The best order of 5 unequal parallel dipoles in a linear harmonic trap

5 classical particles move on the x axis: 2 of kind A (moment q = 1, trap energy 0.5x² − 0.1x), 2 of kind B (moment q = 1, trap energy 0.5x² − 0.5x) and 1 of kind C (moment q = 3, trap energy 1.5x² − 0.6x). A pair at distance r adds qq′/r³. Find the order in the ground state, and enclose its energy E₀.

Bounds, including the cost of other orders, are rounded outwards (lower ones down, upper ones up), and the closest rival's energy down and its slack up. Percentages come from the printed bounds.

In a fixed order each pair energy is convex in x′ − x, so it lies above its tangent at trial positions, a constant force 3qq′/r⁴. The particles then decouple. With G the net force on one from the others and the linear term, minimizing kx²/2 − Gx, where k = q, gives E ≥ E_trial − Σ (kx − G)²/(2k) for that whole order. Take AACBB at −2.17, −1.06, 0.25, 1.58, 2.69. For each later particle, a row gives the distance, the pair energy and the force on that particle.
A₁ | 1.11, 0.73119, 1.9762 | 2.42, 0.21168, 0.2624 | 3.75, 0.01896, 0.0152 | 4.86, 0.00871, 0.0054
A₂ | 1.31, 1.33447, 3.056 | 2.64, 0.05435, 0.0618 | 3.75, 0.01896, 0.0152
C₃ | 1.33, 1.27516, 2.8763 | 2.44, 0.20652, 0.2539
B₄ | 1.11, 0.73119, 1.9762
particle | G | kx | slack
A₁ | −2.1592 | −2.17 | 5.832×10⁻⁵
A₂ | −1.0568 | −1.06 | 5.120×10⁻⁶
C₃ | 0.7882 | 0.75 | 0.0002432
B₄ | 1.4771 | 1.58 | 0.005294
B₅ | 2.7507 | 2.69 | 0.001842
The rows' pair energies sum to 0.97054 + 1.40778 + 1.48168 + 0.73119, and the trap adds 5.91425. The minimum for AACBB is therefore in [10.4979, 10.5055].

trial for AACBB | lower | upper | gap/E₀
equal spacing 1.2 from −2.1, matched to the equilibrium | 6.4 | 10.8 | 42%
equilibrium rounded to 0.1 | 9.96 | 10.56 | 5.7%
equilibrium rounded to 0.01 | 10.4979 | 10.5055 | 0.072%
equilibrium rounded to 0.001 | 10.5050776 | 10.5050814 | 3.6×10⁻⁵%

The closest rival, ACABB, taken at −1.97, −0.51, 0.74, 1.74, 2.83, has the unbalanced forces 0.012, 0.001, −0.055, 0.002, 0.03, so it can't go below its energy less its slack, 11.071 − 0.003 = 11.068. Certifying all 30 orders at their equilibria, in interval arithmetic, took 0.04 s. The table has the lowest 14 and the highest two.
rank | order | spacings | E, at least
1 | AACBB | 1.11, 1.31, 1.33, 1.12 | 10.5050807
2 | ACABB | 1.46, 1.25, 1.00, 1.09 | 11.070
3 | ACBAB | 1.46, 1.25, 0.98, 1.10 | 11.466
4 | AABCB | 1.09, 0.99, 1.23, 1.47 | 11.52
5 | ABCAB | 1.11, 1.28, 1.29, 1.12 | 11.54
6 | ACBBA | 1.46, 1.25, 0.98, 1.05 | 11.89
7 | ABACB | 1.09, 0.97, 1.24, 1.47 | 11.92
8 | BACAB | 1.07, 1.28, 1.29, 1.12 | 11.98
9 | ABCBA | 1.12, 1.28, 1.30, 1.08 | 11.98
10 | BAACB | 1.05, 0.97, 1.24, 1.48 | 12.34
11 | BACBA | 1.07, 1.28, 1.30, 1.08 | 12.42
12 | BCAAB | 1.40, 1.23, 0.98, 1.10 | 12.53
13 | CAABB | 1.23, 0.94, 0.98, 1.08 | 12.62
14 | BCABA | 1.40, 1.23, 0.98, 1.06 | 12.96
29 | BABAC | 1.04, 0.95, 0.91, 1.22 | 14.71
30 | BBAAC | 1.04, 0.93, 0.92, 1.22 | 15.09
The first equilibrium's energy is at most 10.5050808. So 10.5050807 ≤ E₀ ≤ 10.5050808, and the ground state is AACBB. Any other order costs at least 0.56 more, about 5.3% of E₀.